Density-matrix conditions for a 12-site piece of the triangular lattice in the Hubbard model

The sites, with one orbital each, lie on a triangular grid:

 1   2   3   4   5
   6           7   8
         9  10
      11  12

The 16 nearest-neighbour bonds are 1–2–3–4–5, 7–8, 9–10, 11–12, 1–6, 2–6, 4–7, 5–7, 5–8, 7–10, 9–11, 9–12 and 10–12. The Hamiltonian is H = −t Σ hᵢⱼ + U Σ nᵢ↑nᵢ↓, where hᵢⱼ = Σσ (c†ᵢσ cⱼσ + h.c.) hops along a bond. Here t = −1 and U = 2, so energies are in units of |t|.

We bound E₀, the lowest energy of this finite lattice model with 14 electrons and any spin, by minimizing ⟨H⟩ under conditions that every two-electron density matrix obeys. The dual solutions are verified in interval arithmetic.

Bounds are rounded outwards (lower ones down, upper ones up). Gaps, gains and their percentages come from the printed numbers.

The one-electron levels are −2.098, −1.747, −1.292, −1 (three times), −0.358, 0.194, 0.793, 2.154, 2.436 and 2.916, so 14 free electrons close a shell below a gap of 0.552. The best determinant found, which breaks spin symmetry with |n↑ − n↓| up to 0.26, gives E₀ ≤ −8.650 and a Lanczos vector of spin 0 over 627,264 determinants gives E₀ ≤ −9.316, a correlation energy of 0.666.

Averaged over spin rotations and the four permutations of the sites that preserve H, the one- and two-electron density matrices have 2967 distinct entries, which fix ⟨H⟩ and are tied by ⟨Σnᵢ⟩ = 14 and ⟨c†c(Σnᵢ − 14)⟩ = 0. Condition D asks for ⟨A†A⟩ ≥ 0 for every combination A of products cc, which gives blocks of 78 singlet and 66 triplet pairs. Alone, it lets all 91 electron pairs take the ground state of two electrons with the one-body terms divided by 13. That energy is at least −0.2964 for a singlet and −0.2958 for a triplet, so E₀ ≥ 91×(−0.2964) = −26.9724. This puts 10.77 electrons in one orbital.

Q does the same for c†c†, and G for c†c less a constant, with 144 charge and 144 spin operators. T1 and T2 ask for ⟨A†A + AA†⟩ ≥ 0 with A made of ccc or of c†cc, in which three-electron terms cancel. Here their terms lie on at most two sites or on one of the 19 connected triples. Symmetry splits the blocks further.

conditions | largest block | seconds | E₀ ≥ | gap/correlation energy
DQ | 57 | 11 | −10.889 | 236%
DG | 102 | 14 | −9.623 | 46%
DQG | 102 | 16 | −9.505 | 28%
DQG + T1 | 121 | 20 | −9.460 | 22%
DQG + T2 terms within a bond | 102 | 16 | −9.500 | 28%
DQG + T2 terms on any two sites | 286 | 26 | −9.457 | 21%
DQG + T1 + T2 | 373 | 39 | −9.384 | 10%

The optima found violate the missing conditions by these lowest eigenvalues, for A with a unit vector of coefficients over distinct products of spin orbitals.

optimum | Q (singlet, triplet) | G (charge, spin) | T1 (spin ½, 3/2) | T2 (spin ½, 3/2)
D | −5.8, −5.8 | −32, −65 | −4.5, −3.4 | −34, −33
DQ | imposed | −0.25, −0.30 | −0.072, −0.026 | −0.33, −0.31
DG | −0.084, −0.021 | imposed | −0.039, −0.012 | −0.048, −0.021
DQG | imposed | imposed | −0.0091, −0.0033 | −0.016, −0.011
DQG + T1 | imposed | imposed | imposed | −0.0088, −0.0077

A most violated T2 operator at the DQG optimum has 2%, 89% and 9% of its weight on one, two and three sites. Of the 0.121 that T1 and T2 gain together, T1 alone brings 37% and T2 within bonds 4%. Taking one block out of DQG lowers its unrounded bound by 0.294 for G's spin block, 0.085 for D's singlets, 0.069 for Q's singlets, 0.030 for G's charge block and 0.009 for Q's triplets, and by under 0.001 for D's triplets. Some of the uncertified optimal moments compare with the symmetry-averaged trial state's as follows.

moment | DQ | DQG | all five | trial state
⟨n₁⟩ | 1.248 | 1.258 | 1.273 | 1.282
⟨n₂⟩ | 1.214 | 1.233 | 1.248 | 1.262
⟨n₃⟩ | 1.031 | 1.010 | 1.011 | 1.016
⟨n₄⟩ | 1.117 | 1.121 | 1.121 | 1.125
⟨n₅⟩ | 1.196 | 1.208 | 1.199 | 1.191
⟨n₁↑n₁↓⟩ | 0.267 | 0.335 | 0.354 | 0.363
⟨n₂↑n₂↓⟩ | 0.237 | 0.318 | 0.346 | 0.361
⟨n₃↑n₃↓⟩ | 0.120 | 0.170 | 0.176 | 0.183
⟨n₄↑n₄↓⟩ | 0.167 | 0.235 | 0.244 | 0.254
⟨n₅↑n₅↓⟩ | 0.227 | 0.294 | 0.299 | 0.300
⟨h₁₂⟩ | −1.038 | −1.078 | −1.102 | −1.124
⟨h₁₆⟩ | −1.398 | −1.367 | −1.376 | −1.377
⟨h₂₃⟩ | −0.939 | −0.925 | −0.910 | −0.879
⟨h₃₄⟩ | −1.413 | −1.386 | −1.418 | −1.451
⟨h₄₅⟩ | −0.692 | −0.724 | −0.722 | −0.706
⟨S₁·S₂⟩ | −0.284 | −0.149 | −0.144 | −0.146
⟨S₁·S₆⟩ | −0.583 | −0.268 | −0.253 | −0.246
⟨S₂·S₃⟩ | −0.272 | −0.130 | −0.112 | −0.096
⟨S₃·S₄⟩ | −0.596 | −0.306 | −0.314 | −0.322
natural occupation 6 | 1.946 | 1.929 | 1.940 | 1.946
natural occupation 7 | 1.845 | 1.815 | 1.846 | 1.899
natural occupation 8 | 0.256 | 0.261 | 0.186 | 0.114
natural occupation 9 | 0.061 | 0.096 | 0.090 | 0.077

As U varies, the first three rungs give these lower bounds.

U | best determinant | trial spin | E₀ ≤ | DQ | DG | DQG | last gap/correlation energy
−4 | −34.990 | 0 | −36.721 | −189.405 | −37.273 | −37.151 | 25%
1 | −12.806 | 0 | −12.972 | −13.583 | −13.038 | −13.013 | 25%
2 | −8.650 | 0 | −9.316 | −10.889 | −9.623 | −9.505 | 28%
4 | −1.275 | 0 | −2.944 | −6.225 | −4.182 | −3.712 | 46%
8 | 9.691 | 0 | 7.454 | 2.280 | 3.700 | 5.798 | 74%
16 | 27.274 | 0 | 25.122 | 18.608 | 15.489 | 22.819 | 107%